Consistent marginals for the spin-1 Heisenberg bond-alternating chain with biquadratic exchange

Each cell n ∈ ℤ has spins aₙ and bₙ of length 1 (ħ = 1), and

H = Σₙ [aₙ·bₙ + 2 [bₙ·aₙ₊₁ + (bₙ·aₙ₊₁)²] + (aₙ·bₙ)²].

Bound the ground-state energy per cell, e, by requiring a cluster's density matrix to look translation invariant.

Gaps and percentages come from the printed, rounded numbers, unless stated otherwise.

On the consecutive sites a₁, b₁, a₂, b₂, a₃ (written a₁…a₃), sharing each term equally among its copies gives

K = (1/2) [a₁·b₁ + a₂·b₂ + (a₁·b₁)² + (a₂·b₂)²] + b₁·a₂ + b₂·a₃ + (b₁·a₂)² + (b₂·a₃)²,

whose translates add up to H. The lowest sectors of K begin at 1.087 for total spin 0 (6 multiplets), 0.527 for 1 (15) and 1.087 for 2 (15). So e ≥ 0.527 (bounds are verified and rounded outwards). Averaged over translations, the true state has the same reduced density matrix (marginal) on a₁b₁a₂ and a₂b₂a₃, and minimizing ⟨K⟩ under that condition raises the bound to 0.630. To see what matters, each row below requires one more operator to have the same mean on all its copies in the cluster. Each was picked for its gain and simplicity, from up to 13 tried at that step.

operator | copies' means in the previous optimal density matrix | e ≥ | part of the full gain so far | lost if only this row is dropped (from unrounded values)
aₙ·bₙ | −0.94, −0.45 | 0.606 | 77% | 58%
(aₙ·bₙ)² | 1.04, 1.15 | 0.622 | 92% | 13%
bₙ·aₙ₊₁ | −0.869, −0.940 | 0.628 | 98% | 6%

The multipliers of these conditions add terms that cancel between translates. Rounded, they give the certificate

K′ = 0.25 a₁·b₁ + 0.75 a₂·b₂ + 1.25 b₁·a₂ + 0.75 b₂·a₃ + 0.25 (a₁·b₁)² + 0.75 (a₂·b₂)² + (b₁·a₂)² + (b₂·a₃)².

The lowest sectors of K′ begin at 0.865 for total spin 0, 0.627 for 1 and 0.867 for 2. So e ≥ 0.627. The last row's 0.628 uses the multipliers before rounding, and the full 0.630 uses all the conditions, in separate certificates.

Matrix-product states of bond dimension χ give e ≤ 1.091 (χ = 2), 0.876 (χ = 4), 0.808 (χ = 8), 0.791 (χ = 16) and 0.786 (χ = 32). The best product state found has 3.000, so the correlation energy is about 2.214. The table's three lower bounds impose no condition, equal means for the terms of H, and equal marginals. The gap from the third to 0.786 is given relative to the correlation energy.

best cluster tried of each length | states | no condition | terms of H | marginals | gap | time
a₁b₁a₂ | 27 | 0 | 0 | 0 | 36% | 0.3 s
b₁…a₃ | 81 | 0.585 | 0.585 | 0.585 | 9.1% | 0.02 s
a₁…a₃ | 243 | 0.527 | 0.630 | 0.630 | 7.0% | 0.09 s
a₁…b₃ | 729 | 0.393 | 0.630 | 0.630 | 7.0% | 0.1 s
a₁…a₄ | 2187 | 0.607 | 0.692 | 0.712 | 3.3% | 0.6 s
b₁…a₅ | 6561 | 0.680 | 0.721 | 0.725 | 2.8% | 6 s

Hence 0.725 ≤ e ≤ 0.786. The lower bound comes from the marginals on b₁…a₅, by a separate certificate that is not printed. On b₁…a₅, operators outside H close 6% of the gap left at 0.721.

uncertified mean | optimum on 5 spins | on 8 | trial state
aₙ·bₙ | −0.705 | −0.644 | −0.591
bₙ·aₙ₊₁ | −0.911 | −0.906 | −0.910
(aₙ·bₙ)² | 1.098 | 1.119 | 1.137
(bₙ·aₙ₊₁)² | 1.030 | 1.031 | 1.030

The optimum has entropy 1.58 bits on a₁…a₃ but 2.46 on a₁b₁a₂, a drop that no translation-invariant state can have. On b₁…a₅ the drop is 0.81 bits.

With coefficient g on O = (bₙ·aₙ₊₁)², equal marginals within a₁…a₄ and freshly optimized trial states with χ ≤ 16 give:

g | e ≥ | e ≤ | product state | gap | ⟨O⟩ at the optimum | in the trial state
0.5 | −1.14859 | −1.14785 | 0.00000 | 0.064% | 2.232 | 2.215
1 | −0.367 | −0.304 | 1.000 | 4.8% | 1.194 | 1.311
2 | 0.712 | 0.791 | 3.000 | 3.6% | 1.032 | 1.030
3 | 1.732 | 1.809 | 4.000 | 3.5% | 1.013 | 1.012
4 | 2.741 | 2.818 | 5.000 | 3.5% | 1.007 | 1.006